Ground-state bootstrap of three planar rotors with ferromagnetic coupling

The angles φⱼ have period 2π, and nⱼ = −i ∂/∂φⱼ has no cut-off. H = n₁² + 0.5n₂² + n₃² + V, with
  V = −4 cos φ₁ − 4 cos φ₂ − 4 cos φ₃ − 4 cos(φ₁ − φ₃) − 4 cos(φ₁ − φ₂).
Bound the ground energy E₀ on both sides.

Bounds, including derived ones, are rounded outwards (lower ones down, upper ones up). Gaps and growth factors come from the printed numbers.

The ground state is invariant under (φ₁, φ₂, φ₃) → (−φ₁, −φ₂, −φ₃). For an angle θ, write i[H, θ] = 2κm with [θ, m] = i, and V′ = i[m, V]. The stationarity of m sin tθ is the recursion 2κt⟨m cos tθ m⟩ = ⟨V′ sin tθ⟩ − ½κt³⟨cos tθ⟩. For instance, at t = 1:
  θ = φ₁: κ = 1, m = n₁, V′ = 4 sin φ₁ + 4 sin(φ₁ − φ₃) + 4 sin(φ₁ − φ₂)
    ⟨m cos θ m⟩ = 1 − 0.25⟨cos φ₁⟩ + ⟨cos φ₂⟩ + ⟨cos φ₃⟩ − ⟨cos 2φ₁⟩ − ⟨cos(2φ₁ − φ₃)⟩ − ⟨cos(2φ₁ − φ₂)⟩
  θ = φ₁ − φ₃: κ = 2, m = 0.5n₁ − 0.5n₃, V′ = 2 sin φ₁ − 2 sin φ₃ + 4 sin(φ₁ − φ₃) + 2 sin(φ₁ − φ₂)
    ⟨m cos θ m⟩ = 0.5 + 0.25⟨cos φ₁⟩ + 0.25⟨cos φ₃⟩ − 0.25⟨cos(φ₁ − φ₃)⟩ + 0.25⟨cos(φ₂ − φ₃)⟩ − 0.25⟨cos(2φ₁ − φ₃)⟩ − 0.25⟨cos(φ₁ − 2φ₃)⟩ − 0.5⟨cos(2φ₁ − 2φ₃)⟩ − 0.25⟨cos(2φ₁ − φ₂ − φ₃)⟩
  θ = φ₁ − φ₂: κ = 1.5, m = (2n₁ − n₂)/3, V′ = (8 sin φ₁ − 4 sin φ₂ + 8 sin(φ₁ − φ₃) + 12 sin(φ₁ − φ₂))/3
    ⟨m cos θ m⟩ = (24 + 8⟨cos φ₁⟩ + 16⟨cos φ₂⟩ − 9⟨cos(φ₁ − φ₂)⟩ + 16⟨cos(φ₂ − φ₃)⟩ − 16⟨cos(2φ₁ − φ₂)⟩ − 8⟨cos(φ₁ − 2φ₂)⟩ − 16⟨cos(2φ₁ − φ₂ − φ₃)⟩ − 24⟨cos(2φ₁ − 2φ₂)⟩)/36

For a real periodic F, H is the local energy ε = (H exp F)/exp F plus a positive form in the operators ∂ⱼ − ∂ⱼF. Take
  F = 1.3 cos φ₁ + 2 cos φ₂ + 1.3 cos φ₃ + 0.5 cos(φ₁ − φ₃) + 0.5 cos(φ₁ − φ₂)
  ∂₁F = −1.3 sin φ₁ − 0.5 sin(φ₁ − φ₃) − 0.5 sin(φ₁ − φ₂)
  ∂₂F = −2 sin φ₂ + 0.5 sin(φ₁ − φ₂)
  ∂₃F = −1.3 sin φ₃ + 0.5 sin(φ₁ − φ₃)
  ε = −3.1275 − 3.85 cos φ₁ − 3.65 cos φ₂ − 3.35 cos φ₃ + 0.845 cos 2φ₁ − 3 cos(φ₁ − φ₃) − 3.25 cos(φ₁ − φ₂) + cos 2φ₂ − 0.25 cos(φ₂ − φ₃) + 0.845 cos 2φ₃ + 0.65 cos(2φ₁ − φ₃) + 0.65 cos(2φ₁ − φ₂) + 0.65 cos(φ₁ − 2φ₃) + 0.5 cos(φ₁ − 2φ₂) + 0.25 cos(2φ₁ − 2φ₃) + 0.25 cos(2φ₁ − φ₂ − φ₃) + 0.1875 cos(2φ₁ − 2φ₂)
A sum of squares proves ε ≥ −15.01, so E₀ ≥ −15.01.

At level L, an operator O combines products of up to L of V's exponentials, and of up to L − 1 with one nⱼ. Every state has ⟨O†O⟩ ≥ 0, and the ground state is stationary and has ⟨O†[H, O]⟩ ≥ 0 too. The least and greatest ⟨H⟩ that they allow bound E₀, by exactly checked semidefinite duals. The gap is from the lower bound to the best trial energy, relative to the zero-point energy, E₀ − min V ≈ 5.45.

L | operators | lower, from ⟨O†O⟩ alone | lower | upper | gap | seconds
1 | 14 | −14.86 | −14.83 | none | 0.052 | 0.1
2 | 78 | −14.5531 | −14.5462 | −13.82 | 2.2×10⁻⁴ | 14

Trial states give E₀ ≤ −14.38 (a product state) and E₀ ≤ −14.5450 (all |nⱼ| ≤ 9). With constraints left out at level 2:

restriction | lower | distance from the best trial energy grows by
no exponential multiplies an nⱼ | −14.584 | ×33
only multiples of one term's angle | −14.5470 | ×1.7
no new operator uses φ₁ | −14.5475 | ×2.1

The constraints bound other means too. The last two columns are uncertified.

mean of | certified at level 2, with ⟨H⟩ ≤ the trial energy | an optimum of ⟨O†O⟩ ≥ 0 at level 1 | product state
cos(φ₁ − φ₂) | [0.83582, 0.83613] | 0.84 | 0.81
cos(φ₁ − φ₃) | [0.80748, 0.80797] | 0.81 | 0.78
cos φ₁ | [0.88139, 0.88168] | 0.88 | 0.89
cos φ₂ | [0.90137, 0.90166] | 0.90 | 0.91

O = −0.3 sin φ₁ − sin φ₂ − 0.2 sin φ₃ has zero mean, ⟨O[H, O]⟩ ≤ 0.519 and ⟨O²⟩ ≥ 0.231, so E₁ − E₀ ≤ 2.247 (diagonalization gives 2.193). The harmonic approximation min V + ½Σω, with min V ≈ −20 and ω ≈ 2.33, 3.54, 5.48, gives −14.325, which is provably too high.